Resonant atoms and molecules on the kagome lattice at filling 1

Each site of the infinite kagome lattice (corner-sharing triangles) holds any number of atoms a and molecules b, with n = n_a + 2n_b. A site has 4 neighbours.
H = −Σ_⟨ij⟩ K_ij + Σ u_i, with K_ij = a_i†a_j + ½b_i†b_j + h.c. and u = (5/2)n(n − 1) − (5/2)n_b − (5/8)(b†a² + h.c.).
Bound e, the lowest energy per site at mean density ⟨n⟩ = 1.

Bounds and percentage ranges are rounded outwards (lower ends down, upper ends up), and the tail's coefficients down. Gaps and other percentages come from the printed numbers.

Anderson's bound writes H as a sum of overlapping cluster Hamiltonians h, each at least its lowest level. Single bonds need no chemical potential here. Each h conserves N = Σ n, so small N can be diagonalized (levels at or near the minimum are rounded down, to certified floors). For the tail of large N, h is bounded by a sum of one-site floors, since ±K_ij ≤ n_i + n_j, and b†a² + h.c. ≤ 4n_b + ¼n_a(n_a − 1) gives u ≥ −(155/32)n + (75/32)n².
A bond has h = −K₁₂ + ¼(u₁ + u₂). On |b, 0⟩, |a, a⟩, |a², 0⟩ (symmetrized) it is [1/8, 0, −(5/32)√2; 0, 0, −2; −(5/32)√2, −2, 5/4]. For N = 0…6 the lowest levels are 0, −1, −1.4811, −1.384, −0.708, 0.559, 2.421. For whole n the floor is 0.58593n² − 2.211n ≥ 2n − 7.46912 on each end, so h ≥ 2N − 14.939, which is at least −0.939 from N = 7 on. So e ≥ 2 × (−1.4811) ≥ −2.963.

For the star of bonds around a site, let h be 0.58u + 0.12n at the centre, plus the mean of 0.42u + 0.68n − 2K over its 4 neighbours. For N = 0…8 the lowest levels are 0, −0.855, −1.31, −1.583, −1.714, −1.7142, −1.585, −1.329, −0.947, and none is below −0.443 from there to N = 17. For whole n the floor is 1.3593n² − 4.6894n ≥ n − 5.9416 on the centre and 0.24609n² − 0.8386n ≥ n − 3.41696 on each of 4 tips, so h ≥ N − 19.61, which is at least −1.61 from N = 18 on. The stars add up to H with u replaced by u + 0.8n, so e ≥ −0.8 − 1.7142 ≥ −2.515.

Trial states bound e from above. The best Gutzwiller product of one-site states that was found has probabilities P(0), P(1), … ≈ 0.248, 0.529, 0.199, 0.023, 0.001, <0.001, … with |⟨a⟩| = 0.94 and |⟨b⟩| = 0.06. From its unrounded amplitudes, on-site energy 1.291 and hopping −3.55 give e ≤ −2.259. Products of clusters of 2 sites, holding 1/4 of the bonds, give −2.274. Those of 3 sites, holding 1/2 of the bonds, give −2.296.

In the table, a cluster's bonds first have equal weights within a class, each with its share of its ends. Then each u, n and bond gets its own weight. The chemical potential is optimized for every entry. Sectors up to the listed N are certified one by one, on symmetric states, which hold the lowest level by Perron–Frobenius. A star's rim is the bonds among its tips. Gaps from the reweighted bounds to −2.296 are relative to T = 3.55, the size of the hopping energy in the cluster product.
clusters | sites | N ≤ | states in the largest sector | e ≥ (equal) | e ≥ (reweighted) | gap | seconds
bonds | 2 | 18 | 195 | −2.963 | −2.963 | 19% | 0.3
pairs of adjacent bonds | 3 | 11 | 458 | −2.714 | −2.704 | 11% | 0.4
triangles | 3 | 11 | 164 | −2.701 | −2.701 | 11% | 0.2
stars | 5 | 18 | 19971 | −2.520 | −2.515 | 6.2% | 7
stars with their rims | 5 | 18 | 48842 | −2.542 | −2.515 | 6.2% | 20

Once averaged over the lattice's symmetries, a state has the same ⟨n⟩, ⟨u⟩ and ⟨K⟩ throughout each class, and reweighting exploits that. The optimum of the equally weighted stars with their rims has these uncertified averages:
part | averages | its best share of the class's u or K
α: 1 site of degree 4 | ⟨n⟩ = 1.00, ⟨u⟩ = 1.170 | 0.58
β: 4 sites of degree 2 | ⟨n⟩ = 1.00, ⟨u⟩ = 1.078 | 0.42
4 bonds α–β | ⟨K⟩ = 1.81 | 0.99
2 bonds β–β | ⟨K⟩ = 1.86 | 0.01
After reweighting, ⟨u⟩ = 1.134 on sites and ⟨K⟩ = 1.82 on bonds. Leaving the weights of n, of u or of the bonds unoptimized gives −2.515, −2.537 or −2.539. With all weights free, also making equivalent sites agree on every P(n) up to n = 4 gives −2.514. At the reweighted optimum (−2.515) the 5-site cluster has N = 5, and P(n) ≈ 0.227, 0.562, 0.196, 0.015, <0.001, … on a site of degree 4, against 0.244, 0.536, 0.198, 0.021, 0.001, <0.001, … in the cluster product. Thus −2.514 ≤ e ≤ −2.296, and the Gutzwiller bound is too high by 1.0% to 7.2% of T.

With the hopping scaled by s, using reweighted triangles:
s | e ≥ | Gutzwiller e ≤
1/4 | −0.260 | −0.052
1/2 | −0.942 | −0.615
3/4 | −1.790 | −1.396
5/4 | −3.643 | −3.163
3/2 | −4.601 | −4.091
2 | −6.544 | −5.989
As e is concave in s, the true hopping energy at s = 1 is at least (−6.544 + 2.296)/1 = −4.248 and at most (−2.296 + 0.26)/0.75 < −2.714.